Relaxation rate of a birth–death process with saturable gain

A count n = 0, 1, 2, … rises by one at rate b(n) = 6(n + 1)/(n + 2) (saturable gain) and falls by one at rate d(n) = n + 0.5n²/(n² + 16) (decay + sigmoidal predation). Bound the generator's gap Δ, with no cut-off on n.

Bounds are rounded outwards (lower ones down, upper ones up), and the constant B in Hardy's inequality is rounded up. Percentages come from the printed bounds.

For any observable f, the differences f(n+1) − f(n) decay under a tridiagonal matrix whose row n is −d(n), a(n) = b(n) + d(n+1), −b(n+1). Constants drop out, so its lowest level is Δ. A positive trial vector with successive ratios v(n) gives Chen's Barta-type bound Δ ≥ inf κ(n), κ = a(n) − d(n)/v(n−1) − b(n+1)v(n).
With v = 1, κ = (n⁶ + 7n⁵ + 43n⁴ + 213n³ + 520n² + 1496n + 48)/[(n + 3)(n + 2)(n² + 16)(n² + 2n + 17)], and runs 1/34, 97/170, 0.78, 0.87, 0.912, 0.934, …. Its least value is at n = 0, so Δ ≥ 1/34.

From π(n+1)/π(n) = b(n)/d(n+1), the equilibrium π runs 0.0190, 0.0553, 0.1054, 0.1492, 0.1685, 0.1588, 0.1287, 0.0916, 0.0581, 0.0333, 0.0174, 0.0084, 0.0037, …, with median 5. Hardy's inequality gives Δ ≥ 1/(4B), where B is the largest product of a tail's probability and the resistance Σ1/(πb) between it and the median. From the unrounded π, the largest on each side are 0.3289 × 2.584 for n ≤ 3 and 0.1235 × 4.752 for n ≥ 8. So Δ ≥ 1/(4 × 0.85) ≥ 0.294.

To force κ ≥ x, take p(n) = b(n+1)v(n) from the pivots p(n) = a(n) − x − b(n)d(n)/p(n−1). Long values of b, d and a are shown to five digits, but used unrounded:
n | b | d | a | p at x = 0.87, rounded down | at 0.88, up
0 | 3 | 0 | 137/34 | 3.159 | 3.15
1 | 4 | 35/34 | 6.1 | 3.926 | 3.913
2 | 4.5 | 2.1 | 7.68 | 4.402 | 4.385
3 | 4.8 | 3.18 | 9.05 | 4.712 | 4.69
4 | 5 | 4.25 | 845/82 | 4.925 | 4.894
5 | 36/7 | 435/82 | 2091/182 | 5.079 | 5.035
6 | 5.25 | 165/26 | 3283/260 | 5.197 | 5.13
7 | 16/3 | 959/130 | 206/15 | 5.292 | 5.185
8 | 5.4 | 8.4 | 14.818 | 5.376 | 5.19
9 | 60/11 | 1827/194 | 15.886 | 5.46 | 5.109
10 | 5.5 | 605/58 | 2321/137 | 5.564 | 4.833
11 | 72/13 | 3135/274 | 4677/260 | – | 3.997
12 | 39/7 | 12.45 | 19.028 | – | 0.7941
13 | 5.6 | 4979/370 | 20.062 | – | −75.71
As p(10) ≥ b(11), continue with v = 1. Then κ(11 + j) − 0.87 ≥ (13j⁶ + 949j⁵ + 28637j⁴ + 460915j³ + 4193118j² + 20504848j + 42059520)/[100(j + 14)(j + 13)(j² + 24j + 160)(j² + 22j + 137)] ≥ 0, so Δ ≥ 0.87. The pivot −75.71 shows that a finite block has a level at or below 0.88, so Δ ≤ 0.88.

The same two tests, with x optimized:
pivots kept | tail v | Δ ≥ | Δ ≤ | width over the best upper bound | seconds
3 | 1 | 0.648 | 2.18 | 176% | 0.3
6 | 1 | 0.833 | 1.31 | 55% | 0.3
9 | 1 | 0.8663 | 0.986 | 14% | 0.3
11 | 1 | 0.8708 | 0.908 | 4.3% | 0.3
14 | 1 | 0.871944 | 0.8756 | 0.42% | 0.4
17 | 1 | 0.872016 | 0.87221 | 0.022% | 0.4
20 | 1 | 0.872018 | 0.872025 | <0.001% | 0.3

So 0.872018 ≤ Δ ≤ 0.872025, a width of under 0.001% of the upper bound. Hardy reaches 34% of that bound, and v = 1 reaches 3.4%. The test function n has ⟨b⟩/Var n ≈ 4.96/5.64, about 1.01 times that bound (uncertified).